Casimir inequalities for a spin-(½, 3/2, ½) Heisenberg strip with three sites, one square and one pendant spin per cell

Each cell n ∈ ℤ has spins aₙ, bₙ and cₙ of lengths ½, 3/2 and ½ (ħ = 1), and

H = Σₙ [aₙ·bₙ + aₙ·aₙ₊₁ + bₙ·cₙ + bₙ·bₙ₊₁].

Bound the ground-state energy per cell, e, in exact rationals by adding angular momenta.

Bounds and percentage ranges are rounded outwards (lower ends down, upper ends up). The gap and percentages come from the printed bounds.

Averaged over n, let x = ⟨aₙ·bₙ⟩, y = ⟨aₙ·aₙ₊₁⟩, z = ⟨bₙ·cₙ⟩ and u = ⟨bₙ·bₙ₊₁⟩, so that e = x + y + z + u. A block here is two groups of spins, with one coupling inside each and one between them. The pairs in a group of total length A add up to [A(A + 1) − Σs(s + 1)]/2, and groups of lengths A ≥ B have a scalar product in [−B(A + 1), AB]. A block's lowest level is a linear inequality on the means, and a linear program combines these.

Single bonds give x ≥ −5/4, y ≥ −3/4, z ≥ −5/4 and u ≥ −15/4, so e ≥ −5/4 − 3/4 − 5/4 − 15/4 = −7.

Blocks of three spins:
- a₁·(b₁ + a₂) ≥ −½×(2 + 1), so x + y ≥ −3/2 (the last optimum had −2).
- b₂·(b₁ + b₃) ≥ −3/2×(3 + 1), so u ≥ −3 (was −15/4).
Then e = (x + y) + z + u ≥ −3/2 − 5/4 − 3 = −23/4 = −5.75. An optimal point is x = −5/4, y = −1/4, z = −5/4, u = −3.

Blocks of four spins:
- b₂·(b₁ + c₂ + b₃) ≥ −3/2×(7/2 + 1), so z + 2u ≥ −27/4 (was −29/4).
Then e = (x + y) + (1/2)z + (1/2)(z + 2u) ≥ −3/2 − 5/8 − 27/8 = −11/2 = −5.5. An optimal point is x = −5/4, y = −1/4, z = −5/4, u = −11/4.

Blocks of up to five spins:
- a₂·(a₁ + b₂ + a₃) ≥ −½×(5/2 + 1), so x + 2y ≥ −7/4.
- b₂·(b₁ + a₂ + c₂ + b₃) ≥ −3/2×(4 + 1), so x + z + 2u ≥ −15/2 (was −8).
Then e = (1/2)(x + 2y) + (1/2)(x + z + 2u) + (1/2)z ≥ −7/8 − 15/4 − 5/8 = −21/4 = −5.25. An optimal point is x = −5/4, y = −1/4, z = −5/4, u = −5/2. Such blocks of six gain nothing in x, y, z and u alone.

All two-group blocks of up to six among seven consecutive spins (ordered a₁, b₁, c₁, a₂, …), with 15 unknowns, stay at −21/4.

From above, take products of blocks in which two groups at full length are coupled to their least total spin. The projection theorem gives the moments, and a bond between blocks has their product. Periods of 1, 2 and 3 cells were searched.
- Single spins, repeated every two cells: point a₁, c₁, b₂ up and b₁, a₂, c₂ down. Then x = −3/4, y = −1/4, z = −3/4 and u = −9/4, so e ≤ −4.
- Pairs: nothing lower was found.
- Up to five spins: nothing lower was found.

Numerically, locally translation-invariant density matrices on 9 spins certify e ≥ −5.037 (2 s for the best cluster tried), and a matrix-product state of bond dimension 32 certifies e ≤ −4.851 (1 s). The gap between the rational bounds −21/4 and −4 is 1.25, about 26% of |e| ≈ 4.851. By the numerical bounds, the rational lower bound's own error is 17 to 32% of that gap.

The matrix-product state has x = −0.947, y = −0.332, z = −1.048 and u = −2.526 (uncertified). Its excess over −21/4, which includes its own error, is the sum of each inequality's slack times its multiplier:

inequality | slack | multiplier | product
x + 2y ≥ −7/4 | 0.139 | 1/2 | 0.070
x + z + 2u ≥ −15/2 | 0.453 | 1/2 | 0.227
z ≥ −5/4 | 0.202 | 1/2 | 0.101

These products, from the rounded means, add up to 0.398.

With coupling J on the u bonds, e = x + y + z + Ju. The inequalities above give:

J | optimal x, y, z, u | e ≥
0 to 1 | −5/4, −1/4, −5/4, −5/2 | −11/4 − (5/2)J
1 to 2 | −3/4, −1/2, −5/4, −11/4 | −5/2 − (11/4)J
2 to 4 | −3/4, −1/2, −3/4, −3 | −2 − 3J